9 repelling beads joined by 8 springs into a chain of 9

Classical beads a to i move in three dimensions. Each of the springs ab, bc, cd, de, ef, fg, gh, hi has the energy r²/2, and each of the 36 pairs of beads adds 1/r, r being their distance. Springs can cross. Enclose the lowest energy E₀.

Bounds are rounded outwards (lower ones down, upper ones up), and the best c down. Gaps come from the printed bounds.

For any w > 0, 1/r ≥ m(w) − wr²/2 with m = (3/2)w^(1/3), and equality at w = 1/r³. Giving each pair a weight w leaves Σ m(w) plus a quadratic form in the positions, with the matrix Ω = L − L(w), where L is the springs' graph Laplacian and L(w) that of the weights. So Ω ⪰ 0 proves E₀ ≥ Σ m(w).

Equal weights. The degrees are 1, 2, 2, 2, 2, 2, 2, 2, 1, and det(λ − L) = λ(λ − 1)(λ − 3)(λ³ − 6λ² + 9λ − 1)(λ³ − 6λ² + 9λ − 3). Its lowest nonzero root, 0.1206, must cover the eigenvalue 9w of L(w), so w = 0.0134 and E₀ ≥ 12.82.

Paths. There are 8, 7, 6, 5, 4, 3, 2, 1 pairs at graph distances D = 1, 2, 3, 4, 5, 6, 7, 8. Try w = c/D³. By Cauchy–Schwarz a pair's r² is at most D times the sum of r² along a shortest path, so it loads each spring there by c/D², shared equally among such paths. The loads, divided by c, are
de ef: 1 + 2/4 + 3/9 + 4/16 + 4/25 + 3/36 + 2/49 + 1/64 = 2.3831
cd fg: 1 + 2/4 + 3/9 + 3/16 + 3/25 + 3/36 + 2/49 + 1/64 = 2.2806
bc gh: 1 + 2/4 + 2/9 + 2/16 + 2/25 + 2/36 + 2/49 + 1/64 = 2.0392
ab hi: 1 + 1/4 + 1/9 + 1/16 + 1/25 + 1/36 + 1/49 + 1/64 = 1.5274
Loads up to 1 keep Ω ⪰ 0, so c ≈ 0.4196. The unrounded c gives m ≈ 1.1230, 0.5615, 0.3743, 0.2807, 0.2246, 0.1872, 0.1604, 0.1404 and E₀ ≥ 18.48. Testing Ω directly allows c = 0.4534, for 18.96.

Free weights. E is convex in the Gram matrix of the beads, so its minimum in 8 dimensions is easy to find, and its unrounded distances give the best w, here rounded down.
pairs | D | r | w | m
ab hi | 1 | 1.130 | 0.692 | 1.32676
bc gh | 1 | 1.269 | 0.489 | 1.18176
cd fg | 1 | 1.323 | 0.431 | 1.13305
de ef | 1 | 1.345 | 0.411 | 1.11525
ac gi | 2 | 2.400 | 0.0723 | 0.62489
bd fh | 2 | 2.592 | 0.0573 | 0.57829
ce eg | 2 | 2.668 | 0.0526 | 0.56202
df | 2 | 2.689 | 0.0514 | 0.55771
ad fi | 3 | 3.723 | 0.0193 | 0.40236
be eh | 3 | 3.937 | 0.0163 | 0.38032
cf dg | 3 | 4.013 | 0.0154 | 0.37319
ae ei | 4 | 5.068 | 0.00768 | 0.29595
bf dh | 4 | 5.282 | 0.00678 | 0.28390
cg | 4 | 5.336 | 0.00658 | 0.28108
af di | 5 | 6.412 | 0.00379 | 0.23387
bg ch | 5 | 6.605 | 0.00347 | 0.22709
ag ci | 6 | 7.735 | 0.00216 | 0.19390
bh | 6 | 7.874 | 0.00204 | 0.19024
ah bi | 7 | 9.005 | 0.00136 | 0.16619
ai | 8 | 10.135 | 0.00096 | 0.14797
Ω has the diagonal 0.2, 0.732, 0.927, 1.004, 1.025, 1.004, 0.927, 0.732, 0.2, and exact elimination finds only the positive pivots 0.200, 0.258, 0.283, 0.284, 0.266, 0.226, 0.151, 0.01. So E₀ ≥ 19.3345. Weights of 14 digits (<0.01 s) give 19.343503, and with the best of 150 descents in 3D,
19.343503 ≤ E₀ ≤ 19.343504.

Relative to the upper bound, the gap is 34% with equal weights, 4.5% with paths, 2.0% with the best c and under 0.0001% with free weights. The relaxed optimum spans 1 dimension (numerically), with Σx² = 100 along its principal axis. In a ground state the form ½ Σ Ω_ij x_i·x_j of the 14-digit weights can't exceed their gap, 1×10⁻⁶. Past its lowest 2, the eigenvalues of that Ω exceed 0.055, so the squared distances from a line sum to at most 4×10⁻⁵.